Four spin-polarized electrons on Haldane's sphere at 2l = 15 with V₁, V₃ and V₅ repulsion

N = 4 spin-polarized electrons share the 16 orbitals of one Landau level on a sphere, a finite shell with l = 15/2. That is the value 2l = 5 N − 5 of Laughlin's ν = 1/5 state. With n_m the number of pairs of angular momentum 2l − m (m odd), and Haldane's pseudopotentials V_m as coefficients,
H = n₁ + 0.5 n₃ + 0.25 n₅.
Bound the ground-state energy E.

Bounds are rounded outwards (lower ones down, upper ones up), and the certificate's constant down. Gaps come from the printed numbers, and the shares of the excess are rounded to sum to 100%.

The 8 numbers n_m ≥ 0 sum to 6. Spread evenly over the pair states they give 2.338, the mean energy of all 1,820 states. The occupations 1000000000111000 of the L_z orbitals give E ≤ 1.221. An unrestricted determinant (70 ms) gives E ≤ 0.959. The best vector in 86 occupation states (20 ms) gives E ≤ 0.668. Gaps to the best upper bound are given as shares of the 1.670 gained below that mean.

Minimizing ⟨H⟩ over mean n_m, under conditions that every state obeys, bounds E from below. The rank-k density multipole has the square G_k = 4 + 2 Σ R_k(m) n_m ≥ 0, where the 6j symbol in R_k(m) = 16(−1)^m{15/2 15/2 15−m; 15/2 15/2 k} makes it a polynomial in x = (15 − m)(16 − m)/127.5 − 1: R₁ = x, R₂ = (255 x² + 2 x − 85)/168.
With G₁ alone, the minimum 0.464 has n₃ = 13/14 and n₇ = 71/14, where R₁ ≈ 0.224, −0.435 and G₁ = 0. Dually, with rounded multipliers, every V_m ≥ 0.3303 + 0.7589 R₁, and Σ R_k n_m ≥ −2, so E ≥ 6·0.3303 − 2·0.7589 ≥ 0.464.
Each row gives the bound, and the multipole that its minimum violates most, both from unrounded n_m.
conditions | E ≥ | gap | worst multipole | time
G_k, k ≤ 1 | 0.464 | 12% | all ≥ 0 | <1 ms

A rounded certificate for the full linear program subtracts
0.379 G₁
from H, leaving the constant −1.5160 and pair energies ≥ 0.3299. So E ≥ 6·0.3299 − 1.5160 ≥ 0.463. The best trial state's excess of 0.205 over that sits, by unrounded values, in n₉ (65%), n₅ (19%), n₁₁ (9%) and n₁₅ (6%), with the other 1% in smaller terms. The unrounded certificate, which isn't printed, proves the stronger 0.464.

For cubic O, O†O + OO† has no three-body part, so it constrains the n_m too. Its positivity for O = a†a†a† (T1: 18 blocks up to 3×3, 30 ms) leaves the bound as it is. Adding O = a†a†a (T2: 22 blocks up to 8×8, 90 ms) gives 0.624 (gap 2.6%). In all, 0.624 ≤ E ≤ 0.668, with the lower bound from the run with T2, whose own certificate isn't printed.

The mean n_m at each optimum, and the structure factor from all the unrounded n_m (uncertified):
m | x | spread evenly | linear program | + T1, T2 | best trial
1 | 0.65 | 1.45 | 0 | 0.00 | 0.0001
3 | 0.22 | 1.25 | 0.93 | 0.70 | 0.55
5 | −0.14 | 1.05 | 0 | 1.09 | 1.57
7 | −0.44 | 0.85 | 5.07 | 3.50 | 3.05
9 | −0.67 | 0.65 | 0 | 0.67 | 0.74
11 | −0.84 | 0.45 | 0 | 0.00 | 0.06
13 | −0.95 | 0.25 | 0 | 0.00 | 0.01
15 | −1.00 | 0.05 | 0 | 0.03 | 0.03
G_k/4 for k = 1, …, 12, linear program: 0, 0.23, 2.00, 0.68, 0.50, 1.86, 1.02, 0.01, 1.09, 1.70, 0.72, 0.05.
+ T1, T2: 0.00, 0.27, 1.85, 0.84, 0.64, 1.47, 0.97, 0.59, 1.01, 1.22, 0.71, 0.32.
Best trial: 0.00, 0.26, 1.82, 0.92, 0.64, 1.31, 1.02, 0.77, 1.00, 1.08, 0.67, 0.37.

With the same H and other fluxes:
2l | E ≥ | E ≤
13 | 1.090 | 1.194
14 | 0.827 | 0.954
15 | 0.624 | 0.668
16 | 0.446 | 0.548
The cusp E(14) + E(16) − 2E(15) lies between −0.063 and 0.254, which leaves its sign open.